Stability against breakup of charges (+5, −1, −1, −1, −2) of masses (10, 2, 2, 2, 1) in a plane

Five point charges move in a continuous plane, with H = Σ pᵢ²/2mᵢ + Σᵢ<ⱼ qᵢqⱼ/rᵢⱼ and ħ = 1. Particles 1 to 5 have charges +5, −1, −1, −1, −2 and masses 10, 2, 2, 2, 1. E is the bottom of the spectrum, at zero total momentum. No exclusion principle is imposed, as if identical particles were bosons or all had different internal states. Labels such as 12 name groups of particles. Is there a bound state, and by how much?

All bounds are rounded outwards (lower ones down, upper ones up). Percentages come from the printed numbers and, except the first trial function's, are rounded down.

By the HVZ theorem the continuum starts at the lowest breakup into two fragments. A trial energy proves binding only against lower bounds on those. A fragment with no attraction counts as 0, and a pair with attraction −g/r and ν = 1/mᵢ + 1/mⱼ has −2g²/ν. Triples are bounded below by a verified local energy (Barta) or by their pairs, and quadruples by a splitting into triples. Upper bounds come from Gaussians or from their own breakups. Rounded outwards:
12, 13, 14: g = 5, ν = 0.6, energy [−83.334, −83.333]
15: g = 10, ν = 1.1, energy [−181.819, −181.818]
123, 124, 134: [−148.491, −148.220], at least 77% below its pair 12
125, 135, 145: [−227.933, −227.259], at least 24% below its pair 15
1234: [−197.980, −196.497]
1235, 1245, 1345: [−261.205, −258.436]

The breakups, up to symmetry, are:
fragments | their charges | energy
1235 + 4 | +1, −1 | [−261.205, −258.436]
125 + 34 | +2, −2 | [−227.933, −227.259]
1234 + 5 | +2, −2 | [−197.980, −196.497]
234 + 15 | −3, +3 | [−181.819, −181.818]
123 + 45 | +3, −3 | [−148.491, −148.220]
235 + 14 | −4, +4 | [−83.334, −83.333]
2345 + 1 | −5, +5 | 0
The lowest is 1235 + 4. If the lowest breakup has oppositely charged fragments, their 1/r tail binds them. Here every breakup is of that type. So the system is bound whatever a trial function gives.

A first trial function is exp(−Σ aᵢⱼrᵢⱼ²), with a₁₂ = a₁₃ = a₁₄ = 41, a₁₅ = 110 and the rest zero. Its kinetic energy is Σaν ≈ (3 × 41 × 0.6 + 110 × 1.1) ≈ 194.8. Each ⟨1/r⟩ is √(2π/Ω), where Ω is the pair's resistance in a network of conductances aᵢⱼ: Ω₁₂ = Ω₁₃ = Ω₁₄ = 0.02439, Ω₁₅ = 0.009091, Ω₂₃ = Ω₂₄ = Ω₃₄ = 0.04878, Ω₂₅ = Ω₃₅ = Ω₄₅ = 0.03348. The potential energy is −15 × 16.05 − 10 × 26.29 + 3 × 11.35 + 6 × 13.70 ≈ −387.4. The total, about −192.6, is 26% short of −261.205.

Sums of such Gaussians, symmetrized and with every aᵢⱼ locally optimized as a random search adds terms, under a growing cap on their widths, give in ball arithmetic the upper bounds U. Margins are relative, and rounded down.
Gaussians | U | margin below −261.205 | below −258.436 (no proof) | seconds
1 | −215.6 | −17.5% | −16.6% | 0.03
4 | −266.7 | 2.10% | 3.19% | 0.2
12 | −275.6 | 5.51% | 6.64% | 1
35 | −277.170 | 6.11% | 7.24% | 2.7
100 | −277.376 | 6.19% | 7.32% | 8.4
300 | −277.397 | 6.19% | 7.33% | 45

U first passes −261.205 with four Gaussians. The system is bound, by at least 16.1. A separate splitting of H into triples gives E ≥ −285.45, so the binding energy is at most 27.1.

In the last trial state (⟨1/r⟩ is rounded so as to raise the energy, and ⟨r⟩ is uncertified):
pairs | qᵢqⱼ | ⟨1/r⟩ | ⟨r⟩ | ⟨r⟩ of the pair alone
12, 13, 14 | −5 | 24.410 | 0.0923 | 0.0600
15 | −10 | 31.579 | 0.0671 | 0.0550
23, 24, 34 | +1 | 13.021 | 0.137 | –
25, 35, 45 | +2 | 14.683 | 0.121 | –